Diamagnetism and the Landau bound combined

(a) A particle in the plane has H = Π² + V, where Π = p − A and ħ = 2m = 1. The field curl A is B = 9r/2 + 4, and V = r²/2 + 3r. Enclose its lowest energy E₀ over all angular momenta.
(b) As in (a), with V = 2r² + 3r.
(c) As in (a), with V = 4r² + 3r.

Bounds are rounded outwards (lower ones down, upper ones up). Gaps and percentages come from the rounded numbers as printed.

(a) As [Π₁, Π₂] = iB, Π² − B is a square. By the diamagnetic inequality also Π² ≥ div W − W² for any radial field W, with div W = W′ + W/r. Mixing them in shares θ and 1 − θ gives H ≥ U = V + θB + (1 − θ)(div W − W²).

θ = 1 has U = r²/2 + 15r/2 + 4, and so E₀ ≥ 4.

θ = 0 with W = r/2 + 1/2 has
  U = r²/2 + 3r + (−r²/4 − r/2 + 3/4 + 1/(2r)) = r²/4 + 5r/2 + 3/4 + 1/(2r)
  r(U − 3) = r³/4 + 5r²/2 − 9r/4 + 1/2 = (r − 1/2)²(r/4 + 39/32) + (49/32)(r − 5/14)² ≥ 0
so E₀ ≥ 3.

θ = 3/4 with W = r + 2 has
  U = r²/2 + 3r + (3/4)(9r/2 + 4) + (1/4)(−r² − 4r − 2 + 2/r) = r²/4 + 43r/8 + 5/2 + 1/(2r)
  r(U − 23/4) = r³/4 + 43r²/8 − 13r/4 + 1/2 = (169/32)(r − 4/13)² + r³/4 + 3r²/32 ≥ 0
so E₀ ≥ 23/4 = 5.75.

Upper bound. Take A azimuthal, of size 3r²/2 + 2r. Radial states see the potential 9r⁴/4 + 6r³ + 9r²/2 + 3r. The state ψ = e^(−a²r²/2) has ⟨rⁿ⁺²⟩/⟨rⁿ⟩ = (n + 2)/(2a²) and ⟨r⟩ = √π/(2a), and kinetic energy a². So ⟨H⟩ = a² + 9/(2a⁴) + 9√π/(2a³) + 9/(2a²) + 3√π/(2a), which has a minimum near a = 1.98, and a = 2 gives E₀ ≤ 4 + 9/32 + 9√π/16 + 9/8 + 3√π/4 = 173/32 + 21√π/16 < 7.733.

So 5.750 ≤ E₀ ≤ 7.733, a gap of 32% of ⟨Π²⟩ (6.25). Numerically (uncertified) E₀ ≈ 7.7241. On the same scale the lower bounds 4.000, 3.000 and 5.750 miss it by 60%, 76% and 32%, and the upper by 0.14%.

(b) θ = 1 has U = 2r² + 15r/2 + 4, and so E₀ ≥ 4.

θ = 0 with W = 4r/3 + 1/3 has
  U = 2r² + 3r + (−16r²/9 − 8r/9 + 23/9 + 1/(3r)) = 2r²/9 + 19r/9 + 23/9 + 1/(3r)
  r(U − 25/6) = 2r³/9 + 19r²/9 − 29r/18 + 1/3 = (841/432)(r − 12/29)² + 2r³/9 + 71r²/432 ≥ 0
so E₀ ≥ 25/6 > 4.166.

θ = 3/4 with W = 5r/2 + 3/2 has
  U = 2r² + 3r + (3/4)(9r/2 + 4) + (1/4)(−25r²/4 − 15r/2 + 11/4 + 3/(2r)) = 7r²/16 + 9r/2 + 59/16 + 3/(8r)
  r(U − 25/4) = 7r³/16 + 9r²/2 − 41r/16 + 3/8 = (1681/384)(r − 12/41)² + 7r³/16 + 47r²/384 ≥ 0
so E₀ ≥ 25/4 = 6.25.

Upper bound. Take A azimuthal, of size 3r²/2 + 2r. Radial states see the potential 9r⁴/4 + 6r³ + 6r² + 3r. The state ψ = e^(−a²r²/2) has ⟨rⁿ⁺²⟩/⟨rⁿ⟩ = (n + 2)/(2a²) and ⟨r⟩ = √π/(2a), and kinetic energy a². So ⟨H⟩ = a² + 9/(2a⁴) + 9√π/(2a³) + 6/a² + 3√π/(2a), which has a minimum near a = 2.02, and a = 2 gives E₀ ≤ 4 + 9/32 + 9√π/16 + 3/2 + 3√π/4 = 185/32 + 21√π/16 < 8.108.

So 6.250 ≤ E₀ ≤ 8.108, a gap of 30% of ⟨Π²⟩ (6.29). Numerically (uncertified) E₀ ≈ 8.0990. On the same scale the lower bounds 4.000, 4.166 and 6.250 miss it by 65%, 63% and 29%, and the upper by 0.14%.

(c) θ = 1 has U = 4r² + 15r/2 + 4, and so E₀ ≥ 4.

θ = 0 with W = 2r + 1/2 has
  U = 4r² + 3r + (−4r² − 2r + 15/4 + 1/(2r)) = r + 15/4 + 1/(2r)
  r(U − 41/8) = r² − 11r/8 + 1/2 = (r − 11/16)² + 7/256 ≥ 0
so E₀ ≥ 41/8 > 5.12.

θ = 2/3 with W = 3r + 1 has
  U = 4r² + 3r + (2/3)(9r/2 + 4) + (1/3)(−9r² − 6r + 5 + 1/r) = r² + 4r + 13/3 + 1/(3r)
  r(U − 20/3) = r³ + 4r² − 7r/3 + 1/3 = (r − 1/3)²(r + 5/3) + 3(r − 2/9)² ≥ 0
so E₀ ≥ 20/3 > 6.66.

Upper bound. Take A azimuthal, of size 3r²/2 + 2r. Radial states see the potential 9r⁴/4 + 6r³ + 8r² + 3r. The state ψ = e^(−a²r²/2) has ⟨rⁿ⁺²⟩/⟨rⁿ⟩ = (n + 2)/(2a²) and ⟨r⟩ = √π/(2a), and kinetic energy a². So ⟨H⟩ = a² + 9/(2a⁴) + 9√π/(2a³) + 8/a² + 3√π/(2a), which has a minimum near a = 2.08, and a = 2 gives E₀ ≤ 4 + 9/32 + 9√π/16 + 2 + 3√π/4 = 201/32 + 21√π/16 < 8.61.

So 6.66 ≤ E₀ ≤ 8.61, a gap of 31% of ⟨Π²⟩ (6.36). Numerically (uncertified) E₀ ≈ 8.576. On the same scale the lower bounds 4.00, 5.12 and 6.66 miss it by 72%, 54% and 30%, and the upper by 0.53%.